Two-sided bounds on the π ionization energies of isoquinoline

Isoquinoline, C₉H₇N, has the SMILES c1ccc2cnccc2c1, whose order numbers its heavy atoms. It is held planar, with these (y, z) in Å: C1 (0.61, −2.25), C2 (−0.81, −2.22), C3 (−1.48, −1.02), C4 (−0.76, 0.20), C5 (−1.40, 1.47), N6 (−0.76, 2.63), C7 (0.60, 2.59), C8 (1.34, 1.43), C9 (0.67, 0.18), C10 (1.34, −1.08). Hydrogens lie on the outer bisectors, with C–H = 1.09 Å. Ĥ is the Coulomb Hamiltonian of 8 of its 10 valence π electrons (60 electrons in all are frozen) in 8 orbitals: π₂² π₃² π₄² π₅² of Hartree–Fock (RHF) in 6-31G, and the lowest 4 of the 5 virtual π combinations closest to the STO-3G space. Its rounded integrals define a finite-basis problem, not the continuum one. Energies are in eV, with totals counted from E(RHF) = −399.189 Eh. The Fock levels are π₂ −13.04 (21% on N6), π₃ −10.93 (22% on C8), π₄ −9.43 (25% on C4), π₅ −8.25 (19% on C10), π₆ 4.04 (22% on C5), π₇ 5.13, π₈ 7.49 and π₉ 9.56. Percentages are uncertified weights of orbitals on atoms and, below, of vectors in excitations i → a of the RHF determinant (only the largest are listed).

ψ is the lowest of 1764 ¹A′ states (in Cs). Bound the vertical ionization energies I₁ ≤ I₂ ≤ …, counted within each symmetry, to ²A″ states of C₉H₇N⁺ in the same orbitals, with trial spaces of up to n + 1 holes and n particles (1h, 2h1p, …) and sharp floors under higher levels. Bounds are rounded outwards. Widths are taken from the printed bounds; other table entries, intermediate steps and diagnostics use unrounded values.

As exceptions, the intervals for I + ε and comparisons between bounds come from the printed numbers. In the tables, the Ritz value θ₁ is an upper bound, and so is rounded up.

A converged Temple bound fixes ψ's energy at −2.1671. Counted from there, Ritz values θ_j are upper bounds on I_j. Let W be the Gram matrix of their residuals, with W₁₁ = σ₁². Let β_m be level m + 1, rounded down after an untimed diagonalization and proved by a Cholesky factorization, so that I_(m+1) ≥ β_m. If θ_m < β_m, the eigenvalues of the m×m matrix θ_j δ_jk − W_jk/√((β_m − θ_j)(β_m − θ_k)) are lower bounds on I₁ to I_m (Lehmann; Temple for m = 1).

²A″ has 2352 states, beginning with 90% π₅ hole, 88% π₄ hole, 85% π₃ hole and 74% π₂ hole, and β₁ = 9.49, β₂ = 10.78 and β₃ = 12.21. The bare π₅ hole has θ = 8.251 + 2.167, and 22% of its variance is from 2h1p terms; its largest part is 8.2% π₃ π₄ π₅ → π₇ π₈. At 3h2p, θ₁ = 8.555, θ₂ = 9.620, W₁₁ = 4.161, W₂₂ = 4.527 and |W₁₂| = 0.1054. Temple gives I₁ ≥ 8.555 − 4.161/(9.49 − 8.555) ≈ 4.10. For m = 2 the diagonal is 8.555 − 4.161/2.225 = 6.68 and 9.620 − 4.527/1.160 = 5.72, and the coupling 0.1054/√(2.225×1.160) = 0.0656, so I₁ ≥ 5.71 and I₂ ≥ 6.68.
space | size | ms | θ₁ | σ₁ | I₁ ≥ (m = 1) | I₁ ≥ (m = 2) | I₁ ≥ (m = 3) | I₂ without β₁ | I₃ without β₂
1h | 4 | 9 | 10.42 | 6.29 | – | – | – | ≤ 11.60 | ≤ 13.11
2h1p | 68 | 6 | 9.80 | 5.40 | – | – | – | ≤ 10.99 | ≤ 12.34
3h2p | 412 | 12 | 8.56 | 2.04 | 4.10 | 5.71 | 6.81 | [7.44, 9.63] | [7.87, 10.95]
4h3p | 1176 | 150 | 8.49 | 1.41 | 6.51 | 7.59 | 7.95 | [8.66, 9.56] | [8.97, 10.86]
5h4p | 1940 | 820 | 8.441 | 0.301 | 8.354 | 8.402 | 8.416 | [9.453, 9.493] | [10.693, 10.784]
6h5p | 2284 | 1200 | 8.4398 | 0.161 | 8.4150 | 8.4286 | 8.4328 | [9.478, 9.492] | [10.751, 10.782]
At 4h3p, m = 3 is 3.7 times as tight as Temple.

The best bounds, including those from β, compare with Koopmans' theorem (ε is the Fock level, as rounded) as follows, for the distinct tabulated levels enclosed to within 2 eV:
state | largest part | I | width/I | Koopmans' −ε | I + ε
1 ²A″ | 90% π₅ hole | [8.4328, 8.4398] | 0.083% | 8.25 | [0.1828, 0.1898]
2 ²A″ | 88% π₄ hole | [9.49, 9.492] | 0.021% | 9.43 | [0.060, 0.062]
3 ²A″ | 85% π₃ hole | [10.78, 10.782] | 0.019% | 10.93 | [−0.150, −0.148]